Lower bounds from smaller clusters, for a biexciton on an ionized donor with hole mass 3 and electron mass 1

Five point charges move in continuous three-dimensional space, with H = Σ pᵢ²/2mᵢ + Σᵢ<ⱼ qᵢqⱼ/rᵢⱼ and ħ = 1. Particles 1 to 5 have charges +1, +1, +1, −1, −1 and masses ∞, 3, 3, 1, 1. E is the bottom of the spectrum, with identical particles symmetric in space. Labels such as 14 name groups of particles. Bound E by splitting H.

Bounds are rounded outwards (lower ones down, upper ones up), with each ν in the sums over pairs rounded down. Gaps, and percentages of them, come from the printed numbers.

If H is split into pieces, E is at least the sum of their ground energies. An attraction −g/r with kinetic energy νk²/2, where the momentum k is conjugate to the separation, has the ground energy −g²/(2ν). An isolated pair has ν = 1/mᵢ + 1/mⱼ:
attracting pairs | g | ν | energy alone
14, 15 | 1 | 1 | −0.5
24, 25, 34, 35 | 1 | 4/3 | −0.375

Drop the repulsions (12, 13, 23, 45) and divide each particle's kinetic energy equally among its attractions. Rounded down, the pairs get ν₁₄ = ν₁₅ = 1/3; ν₂₄ = ν₂₅ = ν₃₄ = ν₃₅ = 0.5, so E ≥ −½[2 × 1/(1/3) + 4 × 1/0.5] = −7.0000. Better, particle 2 gives 0.5 to 24 and 0.5 to 25; 3 gives 0.5 to 34 and 0.5 to 35; 4 gives 0.44 to 14, 0.28 to 24 and 0.28 to 34; 5 gives 0.44 to 15, 0.28 to 25 and 0.28 to 35. Then ν₁₄ = ν₁₅ = 0.44; ν₂₄ = ν₂₅ = ν₃₄ = ν₃₅ = 0.4466, and E ≥ −½[2 × 1/0.44 + 4 × 1/0.4466] ≥ −6.7511.

Any combination Σcₙpₙ with cⱼ − cᵢ = 1 (and c₁ = 0) is conjugate to the separation of i and j. A semidefinite program picks
k₁₄ = 0.211p₂ + 0.211p₃ + p₄ + 0.101p₅, ν₁₄ = 0.572
k₁₅ = 0.211p₂ + 0.211p₃ + 0.101p₄ + p₅, ν₁₅ = 0.572
k₂₄ = −0.451p₂ + 0.041p₃ + 0.549p₄ − 0.077p₅, ν₂₄ = 0.686
k₂₅ = −0.451p₂ + 0.041p₃ − 0.077p₄ + 0.549p₅, ν₂₅ = 0.686
k₃₄ = 0.041p₂ − 0.451p₃ + 0.549p₄ − 0.077p₅, ν₃₄ = 0.686
k₃₅ = 0.041p₂ − 0.451p₃ − 0.077p₄ + 0.549p₅, ν₃₅ = 0.686
To three decimals, Σνk² is 0.332p₂² + 0.332p₃² + 0.999p₄² + 0.999p₅² − 0.001p₄·p₅, and twice the kinetic energy is 0.333p₂² + 0.333p₃² + p₄² + p₅². Unrounded, the latter minus the former is positive semidefinite. So E ≥ −½[2 × 1/0.572 + 4 × 1/0.686] ≥ −4.6638.

A triple can also keep part of a repulsion. Each takes a positive part of the kinetic form, which fixes its three ν (rounded here, with their shares of the isolated values; the rest of each is spent in triples that lack that pair). Its energy is at least inf (hφ)/φ for its Hamiltonian h and any φ > 0 (Barta). Here log φ is a polynomial of 255 terms in compactified distances, and Bernstein expansions verify the infimum. With optimized shares:
145: potential −0.26/r₁₄ − 0.26/r₁₅ + 0.3/r₄₅, with ν₁₄ = 0.1758 (18%), ν₁₅ = 0.1758 (18%), ν₄₅ = 0.0244 (1.2%). Its pair 14 alone would have −0.1923, and the triple is above −0.19420.
245 (and likewise 345): potential −0.29/r₂₄ − 0.29/r₂₅ + 0.35/r₄₅, with ν₂₄ = 0.2970 (22%), ν₂₅ = 0.2970 (22%), ν₄₅ = 0.0039 (0.20%). Its pair 24 alone would have −0.1416, and the triple is above −0.14235.
124 (and likewise 125, 134, 135): potential −0.37/r₁₄ − 0.44/r₂₄ + 0.5/r₁₂, with ν₁₄ = 0.3265 (33%), ν₂₄ = 0.4617 (35%), ν₁₂ = 0.0117 (3.5%). Its pair 14 alone would have −0.2096, and the triple is above −0.21255.
234 (and likewise 235): potential −0.27/r₂₄ − 0.27/r₃₄ + 0.5/r₂₃, with ν₂₄ = 0.2761 (21%), ν₃₄ = 0.2761 (21%), ν₂₃ < 0.0001. Its pair 24 alone would have −0.1320, and the triple is above −0.13222.
So E ≥ −0.19420 − 2 × 0.14235 − 4 × 0.21255 − 2 × 0.13222 ≥ −1.5936.

From above, 300 correlated Gaussians give E ≤ −0.9836, in ball arithmetic. Relative to that energy:
pieces | E ≥ | gap | seconds
pairs, equal shares | −7.0000 | 612% | –
pairs, tuned shares | −6.7511 | 586% | –
pairs, mixed momenta | −4.6638 | 374% | 0.02
triples | −1.5936 | 62% | 72
Thus −1.5936 ≤ E ≤ −0.9836, from the row for triples. Triples close 83% of the gap that pairs leave.

The rest is uncertified. The triples' own trial energies add up to −1.5781, so up to about 2.5% of their gap comes from bounding them, and the rest from the splitting. With the repulsions dropped, the best triples would give about −4.47. In the Gaussian state the repulsion is 0.790 (12, 13), 0.283 (23) and 0.437 (45), or 41% of the pairs' gap of 3.6802. Each triple's mean in that state exceeds its bound. The last column is the loss, relative to |E|, of the best splitting without that triple and its copies.
triple | mean | excess, over all copies | loss without it
145 | −0.14439 | 0.04981 | 10%
245 (×2) | −0.06117 | 0.16236 | 11%
124 (×4) | −0.15887 | 0.21472 | 111%
234 (×2) | −0.04073 | 0.18298 | 22%

The relaxations' optimal ⟨1/r⟩, beside the Gaussian state's:
pairs | coupling | pairs' optimum | triples' optimum | Gaussians
12, 13 | +1 | dropped | 0.14 | 0.395
14, 15 | −1 | 1.75 | 0.74 | 0.759
23 | +1 | dropped | under 0.004 | 0.283
24, 25, 34, 35 | −1 | 1.46 | 0.49 | 0.490
45 | +1 | dropped | under 0.004 | 0.437